Exactly solvable pieces for the spin-5/2 Heisenberg model on the J₁–J₂–J₃ triangular lattice, J = (1, 1, 1/2)

Spins 5/2 sit on the infinite J₁–J₂–J₃ triangular lattice. Its 2D cell has one site (A), and A(1,0) is A shifted by (1,0) cells. Each cell's nine bonds form three symmetry classes:
class 1, J₁ = 1: A–A(1,0), A–A(0,1), A–A(1,−1) (first neighbours, making a connected net)
class 2, J₂ = 1: A–A(1,1), A–A(2,−1), A–A(1,−2) (second neighbours, making separate nets)
class 3, J₃ = 1/2: A–A(2,0), A–A(0,2), A–A(2,−2) (third neighbours, making separate nets)
H = Σ J Sᵢ·Sⱼ counts each bond once, with ħ = 1. Bound the ground-state energy per site, e.

Decimal bounds are rounded outwards (lower ones down, upper ones up). Gaps and percentages come from the printed numbers.

Let cₖ be the mean of ⟨S·S⟩ over class k. The classes have 3, 3 and 3 bonds per site, so e = 3c₁ + 3c₂ + (3/2)c₃. An operator inequality on a small piece, averaged over its symmetry copies, constrains c₁, c₂ and c₃ in any state. Minimizing e under such constraints gives a lower bound. A piece's sites are numbered as listed, and a sum of spins shares its letter with its quantum number.

Single bonds allow −35/4 ≤ c₁, c₂, c₃ ≤ 25/4, so e ≥ −525/8, with the optimum c = (−35/4, −35/4, −35/4).

Stars.
(a) On the twelve-arm star {A, A(1,0), A(−1,0), A(0,1), A(0,−1), A(1,1), A(1,−1), A(−1,1), A(−1,−1), A(2,−1), A(−2,1), A(1,−2), A(−1,2)}, K = S₂+…+S₁₃ and T = S₁+K give S₁·K = (1/2)T(T+1) − (1/2)K(K+1) − 35/8, with minimum −155/2 at (K, T) = (30, 55/2) (next −75 at (29, 53/2), then −145/2 at (28, 51/2)). Its six class-1 and six class-2 bonds give 6c₁ + 6c₂ ≥ −155/2, which the last optimum's −105 violates.
(b) On the 18-arm star {A, A(1,0), A(−1,0), A(0,1), A(0,−1), A(2,0), A(−2,0), A(1,1), A(1,−1), A(−1,1), A(−1,−1), A(0,2), A(0,−2), A(2,−1), A(−2,1), A(1,−2), A(−1,2), A(2,−2), A(−2,2)}, K = S₂+…+S₁₉ and T = S₁+K give S₁·K = (1/2)T(T+1) − (1/2)K(K+1) − 35/8, with minimum −115 at (K, T) = (45, 85/2) (next −225/2 at (44, 83/2), then −110 at (43, 81/2)). Its six class-1, six class-2 and six class-3 bonds give 6c₁ + 6c₂ + 6c₃ ≥ −115, which the last optimum's −315/2 violates.
By (a) and (b), e = (1/4)(6c₁ + 6c₂) + (1/4)(6c₁ + 6c₂ + 6c₃) ≥ −155/8 − 115/4 = −385/8, now at c = (−25/4, −20/3, −25/4).

Simplices.
(c) On the 6-site simplex {A, A(0,1), A(2,0), A(1,1), A(1,−1), A(2,−1)}, T = S₁+…+S₆ gives (the sum of all pairs' products among S₁, S₂, S₃, S₄, S₅, S₆) = (1/2)T(T+1) − 105/4, with minimum −105/4 at T = 0 (next −101/4 at 1, then −93/4 at 2). Its six class-1, six class-2 and three class-3 bonds give 6c₁ + 6c₂ + 3c₃ ≥ −105/4, which the last optimum's −385/4 violates.
By (c), e = (1/2)(6c₁ + 6c₂ + 3c₃) ≥ −105/8, now at c = (−2/3, −17/4, 13/12).

Complete multipartite pieces.
(d) On the triangular bipyramid {A, A(1,0), A(−1,0), A(1,−2), A(−1,2)}, K = S₄+S₅ and T = S₁+S₂+S₃+K give S₁·S₂ + S₁·S₃ + S₁·K + S₂·S₃ + S₂·K + S₃·K = (1/2)T(T+1) − (1/2)K(K+1) − 105/8, with minimum −111/4 at (K, T) = (5, 1/2) (next −105/4 at (5, 3/2), then −95/4 at (5, 5/2)). Its bonds 1–2, 1–3 (class 1), 1–4, 1–5 (class 2) and 2–3, 2–4, 2–5, 3–4, 3–5 (class 3) give 2c₁ + 2c₂ + 5c₃ ≥ −111/4, which the last optimum's −53/12 satisfies.
They gain nothing, as c = (−2/3, −17/4, 13/12) still satisfies all 110 inequalities kept for these pieces. The others aren't listed here.

Pieces with weighted inner bonds gain nothing, as c = (0, −15/4, −5/4) has the same energy and satisfies the earlier ones and all 20798 inequalities kept for these pieces, which aren't listed here.

Trial states give upper bounds.
Point the spins in a plane, and turn them by 0° and 240° per cell along the two axes. Then c₁ = (25/12)cos 0° + (25/6)cos 120°, c₂ = (25/4)cos 120° and c₃ = (25/12)cos 0° + (25/6)cos 120°, so e ≤ −75/8 = −9.375.

Each row keeps the pieces above it, except in the last column. Gaps run from the exact fractions above to the −75/8 of the coplanar state, relative to its magnitude.
pieces added | inequalities kept for these pieces (the strongest for each left side) | e ≥ | gap | e ≥ from these and single bonds
single bonds | 6 | −65.6250 | 600% | −65.6250
stars | 7 | −48.1250 | 413% | −48.1250
simplices | 19 | −13.1250 | 40% | −13.1250
complete multipartite pieces | 110 | −13.1250 | 40% | −18.8642
pieces with weighted inner bonds | 20798 | −13.1250 | 40% | −13.1250
The last column also rests on:
  3c₁ + 5c₂ + c₃ ≥ −111/4, from equal weights on the triangular bipyramid {A, A(1,0), A(−1,1), A(0,−1), A(0,2)}
  13c₁ + 7c₂ + 6c₃ ≥ −95/2, from equal weights on the complete multipartite graph of 1 + 1 + 1 + 1 + 2 + 2 sites {A, A(1,0), A(0,1), A(−1,1), A(−1,0), A(1,1), A(1,−1), A(−1,2)}
  32c₁ + 32c₂ + 16c₃ ≥ −140, from weights 6 (3–4, 3–5, 3–6, 4–5, 4–6, 5–6), 5 (1–3, 1–4, 1–5, 1–6, 2–3, 2–4, 2–5, 2–6) and 4 (1–2) on the 6-site simplex {A, A(1,0), A(0,−1), A(2,−1), A(1,−2), A(2,−2)}
  for complete multipartite pieces, e = (3/46)(2c₁ + 2c₂ + 5c₃) + (9/23)(3c₁ + 5c₂ + c₃) + (3/23)(13c₁ + 7c₂ + 6c₃) ≥ −333/184 − 999/92 − 285/46 = −3471/184
  for pieces with weighted inner bonds, e = (3/32)(32c₁ + 32c₂ + 16c₃) ≥ −105/8
Of the inequalities kept in all rows together, 20927 aren't printed above, as no bound in the table needs them.

So −13.1250 ≤ e ≤ −9.3750. With e ≤ −75/8, single bonds and the lettered inequalities force c₃ ≥ −5.375.